10 repelling beads joined by 9 springs into a tree

Classical beads a to j move in a plane. Each of the springs ab, bc, cd, de, dj, ef, ei, fg, gh has the energy r²/2, and each of the 45 pairs of beads adds 1/r, r being their distance. Springs can cross. Enclose the lowest energy E₀.

Bounds are rounded outwards (lower ones down, upper ones up), the best c down, and energies in other dimensions up. Unless stated otherwise, gaps come from the printed bounds, and shares of the gap are rounded so that they add up.

For any w > 0, 1/r ≥ m(w) − wr²/2 with m = (3/2)w^(1/3), and equality at w = 1/r³. Giving each pair a weight w leaves Σ m(w) plus a quadratic form in the positions, with the matrix Ω = L − L(w), where L is the springs' graph Laplacian and L(w) that of the weights. So Ω ⪰ 0 proves E₀ ≥ Σ m(w).

Equal weights. The degrees are 1, 2, 2, 3, 3, 2, 2, 1, 1, 1, and det(λ − L) = λ(λ² − 3λ + 1)(λ² − 5λ + 5)(λ⁵ − 10λ⁴ + 33λ³ − 42λ² + 19λ − 2). Its lowest nonzero root, 0.14867, must cover the eigenvalue 10w of L(w), so w = 0.01486 (rounded down) and E₀ ≥ 16.59.

Paths. There are 9, 10, 10, 8, 5, 2, 1 pairs at graph distances D = 1, 2, 3, 4, 5, 6, 7. Try w = c/D³. By Cauchy–Schwarz a pair's r² is at most D times the sum of r² along a shortest path, so it loads each spring there by c/D², shared equally among such paths. The loads, divided by c, are
de: 1 + 4/4 + 6/9 + 6/16 + 5/25 + 2/36 + 1/49 = 3.3176
cd ef: 1 + 3/4 + 5/9 + 5/16 + 4/25 + 2/36 + 1/49 = 2.854
bc fg: 1 + 2/4 + 3/9 + 4/16 + 3/25 + 2/36 + 1/49 = 2.2793
dj ei: 1 + 2/4 + 3/9 + 2/16 + 1/25 = 1.9983
ab gh: 1 + 1/4 + 1/9 + 2/16 + 2/25 + 1/36 + 1/49 = 1.6143
Loads up to 1 keep Ω ⪰ 0, so c ≈ 0.3014. The unrounded c gives m ≈ 1.0057, 0.5029, 0.3352, 0.2514, 0.2011, 0.1676, 0.1437 and E₀ ≥ 20.92. Testing Ω directly allows c = 0.3989, for 22.97.

Free weights. E is convex in the Gram matrix of the beads, so its minimum in 9 dimensions is easy to find, and its unrounded distances give the best w, here rounded down.
pairs | D | r | w | m | r in 2D
ab gh | 1 | 1.147 | 0.662 | 1.3073 | 1.15
bc fg | 1 | 1.327 | 0.427 | 1.1295 | 1.33
cd ef | 1 | 1.500 | 0.296 | 0.9997 | 1.50
de | 1 | 1.640 | 0.226 | 0.9137 | 1.64
dj ei | 1 | 1.208 | 0.566 | 1.2408 | 1.20
ac fh | 2 | 2.475 | 0.0659 | 0.6059 | 2.48
bd eg | 2 | 2.827 | 0.0442 | 0.5304 | 2.83
ce df | 2 | 3.005 | 0.0368 | 0.4989 | 3.02
cj fi | 2 | 2.091 | 0.109 | 0.7165 | 2.07
di ej | 2 | 2.389 | 0.0733 | 0.6278 | 2.40
ad eh | 3 | 3.973 | 0.0159 | 0.3772 | 3.98
be dg | 3 | 4.303 | 0.0125 | 0.3481 | 4.31
bj gi | 3 | 3.245 | 0.0292 | 0.4619 | 3.23
cf | 3 | 4.367 | 0.012 | 0.3434 | 4.47
ci fj | 3 | 3.539 | 0.0225 | 0.4235 | 3.40
ij | 3 | 3.168 | 0.0314 | 0.4732 | 3.42
ae dh | 4 | 5.437 | 0.00622 | 0.2759 | 5.45
aj hi | 4 | 4.319 | 0.0124 | 0.3472 | 4.30
bf cg | 4 | 5.648 | 0.00555 | 0.2656 | 5.79
bi gj | 4 | 4.742 | 0.00937 | 0.3162 | 4.55
af ch | 5 | 6.772 | 0.00322 | 0.2215 | 6.93
ai hj | 5 | 5.828 | 0.00505 | 0.2573 | 5.61
bg | 5 | 6.910 | 0.00303 | 0.2171 | 7.11
ag bh | 6 | 8.020 | 0.00193 | 0.1868 | 8.25
ah | 7 | 9.121 | 0.00131 | 0.1641 | 9.40
Ω has the diagonal 0.226, 0.805, 1.022, 1.723, 1.723, 1.022, 0.805, 0.226, 0.142, 0.142, and exact elimination finds only the positive pivots 0.226, 0.300, 0.252, 0.273, 0.324, 0.246, 0.153, 0.0004, 0.0005. So E₀ ≥ 24.387. Weights of 14 digits (<0.01 s) give 24.3994, and with the best of 150 descents in 2D,
24.3994 ≤ E₀ ≤ 24.4073.

Relative to the upper bound, the gap is 32% with equal weights, 14% with paths, 5.9% with the best c and 0.032% with free weights. The relaxed optimum spans 3 dimensions (numerically), with Σx² = 77.7, 3.73, 3.67 along its principal axes. The trial has Σx² = 81.6, 5.01. Of the gap, from unrounded values, 1.7% is the quadratic form Ω, and the tangents lose 98.3%, led by the rows of ij (35.9%), ci (17.7%) and bi (13.7%). The best energies found in 1D (34.4352) and in 3D (24.3995) obey the same bound.